The best order of 7 unequal ions in a linear harmonic trap

7 classical particles move on the x axis: 4 of kind A (charge q = 1, trap energy 0.5x²), 1 of kind B (charge q = 4, trap energy 0.5x²) and 2 of kind C (charge q = 6, trap energy 0.5x²). A pair at distance r adds qq′/r. Find the order in the ground state, and enclose its energy E₀.

Bounds, including the cost of other orders, are rounded outwards (lower ones down, upper ones up), and the closest rival's energy down and its slack up. Percentages come from the printed bounds.

Clusters first. Write each trap energy as kx²/2. The k total 7, so Lagrange's identity bounds the trap energy below by Σ_pairs kk′r²/14, and each pair can be minimized alone.
pair | number | energy | best r | minimum
AA | 6 | (1/14)r² + 1/r | 1.913 | 0.7841
AB | 4 | (1/14)r² + 4/r | 3.037 | 1.9759
AC | 8 | (1/14)r² + 6/r | 3.476 | 2.5892
BC | 2 | (1/14)r² + 24/r | 5.518 | 6.5243
CC | 1 | (1/14)r² + 36/r | 6.316 | 8.5492
So E₀ ≥ 54.91. The sum of a triple's three such pair energies has the minimum (certified as below) AAA 2.6246 (×4), AAB 5.0125 (×6), AAC 6.2398 (×12), BAC 11.1622 (×8), CAC 13.7570 (×4), CBC 23.2705 (×1). Each pair lies in 5 triples, and dividing the total by 5 gives E₀ ≥ 56.60. The 35 clusters of 4, divided by 10, give 58.45. The 21 clusters of 5, divided by 10, give 60.45.

In a fixed order each pair energy is convex in x′ − x, so it lies above its tangent at trial positions, a constant force qq′/r². The particles then decouple. With G the net force on one from the others, minimizing kx²/2 − Gx gives E ≥ E_trial − Σ (kx − G)²/(2k) for that whole order. Take CAAAABC at −3.9, −1.7, −0.9, −0.2, 0.5, 1.8, 4.6. For each later particle, a row gives the distance, the pair energy and the force on that particle.
C₁ | 2.2, 2.727, 1.24 | 3, 2, 0.667 | 3.7, 1.622, 0.438 | 4.4, 1.364, 0.31 | 5.7, 4.211, 0.739 | 8.5, 4.235, 0.498
A₂ | 0.8, 1.25, 1.563 | 1.5, 0.667, 0.444 | 2.2, 0.455, 0.207 | 3.5, 1.143, 0.327 | 6.3, 0.952, 0.151
A₃ | 0.7, 1.429, 2.041 | 1.4, 0.714, 0.51 | 2.7, 1.481, 0.549 | 5.5, 1.091, 0.198
A₄ | 0.7, 1.429, 2.041 | 2, 2, 1 | 4.8, 1.25, 0.26
A₅ | 1.3, 3.077, 2.367 | 4.1, 1.463, 0.357
B₆ | 2.8, 8.571, 3.061
particle | G | kx | slack
C₁ | −3.892 | −3.9 | 3.2×10⁻⁵
A₂ | −1.452 | −1.7 | 0.031
A₃ | −1.068 | −0.9 | 0.014
A₄ | −0.378 | −0.2 | 0.016
A₅ | 0.344 | 0.5 | 0.012
B₆ | 1.921 | 1.8 | 0.0073
C₇ | 4.525 | 4.6 | 0.0028
The rows' pair energies sum to 16.159 + 4.467 + 4.715 + 4.679 + 4.54 + 8.571, and the trap adds 21.800. The minimum for CAAAABC is therefore in [64.847, 64.931].

trial for CAAAABC | lower | upper | gap/E₀
equal spacing 1.4 from −4.2, matched to the equilibrium | −62 | 76 | 213%
equilibrium rounded to 0.1 | 64.847 | 64.931 | 0.13%
equilibrium rounded to 0.01 | 64.9172 | 64.9188 | 0.0025%
equilibrium rounded to 0.001 | 64.918565 | 64.918584 | 2.9×10⁻⁵%
Measured from the final upper bound, the cluster bounds leave 15%, 13%, 10% and 6.9%.

The closest rival, CAAABAC, taken at −4.03, −1.8, −1.05, −0.34, 0.84, 2.06, 4.32, has the unbalanced forces 0.017, −0.042, 0.088, −0.089, 0.069, −0.041, −0.003, so it can't go below its energy less its slack, 66.370 − 0.013 = 66.357. Certifying all 54 orders (up to reflection) at their equilibria, in interval arithmetic, took 0.1 s. The table has the lowest 14 and the highest two.
rank | order | spacings | E, at least
1 | CAAAABC | 2.21, 0.76, 0.69, 0.70, 1.32, 2.78 | 64.918582
2 | CAAABAC | 2.22, 0.76, 0.70, 1.19, 1.21, 2.26 | 66.37
3 | CAABAAC | 2.23, 0.77, 1.15, 1.15, 0.77, 2.23 | 66.82
4 | BCAAAAC | 2.57, 1.59, 0.71, 0.69, 0.76, 2.23 | 67.53
5 | BAAAACC | 1.79, 0.74, 0.68, 0.70, 1.55, 3.08 | 68.40
6 | BACAAAC | 1.85, 1.38, 1.42, 0.71, 0.76, 2.25 | 70.02
7 | BAAACAC | 1.80, 0.74, 0.70, 1.39, 1.42, 2.32 | 70.43
8 | BAACAAC | 1.81, 0.76, 1.34, 1.36, 0.78, 2.27 | 70.94
9 | ACAAABC | 1.33, 1.65, 0.72, 0.71, 1.34, 2.77 | 71.46
10 | ABAAACC | 1.16, 1.36, 0.70, 0.71, 1.57, 3.07 | 72.75
11 | ACAABAC | 1.32, 1.66, 0.73, 1.21, 1.19, 2.27 | 73.16
12 | ACBAAAC | 1.28, 2.25, 1.16, 0.69, 0.75, 2.23 | 73.88
13 | ACABAAC | 1.30, 1.70, 1.21, 1.13, 0.76, 2.24 | 73.91
14 | ACAAACB | 1.33, 1.66, 0.72, 0.72, 1.61, 2.55 | 74.23
53 | AACBCAA | 0.74, 1.16, 2.06, 2.06, 1.16, 0.74 | 91.02
54 | AABCCAA | 0.73, 0.99, 1.98, 2.33, 1.16, 0.73 | 92.22
The first equilibrium's energy is at most 64.918583. So 64.918582 ≤ E₀ ≤ 64.918583, and the ground state is CAAAABC. Any inequivalent order costs at least 1.4 more, about 2.2% of E₀.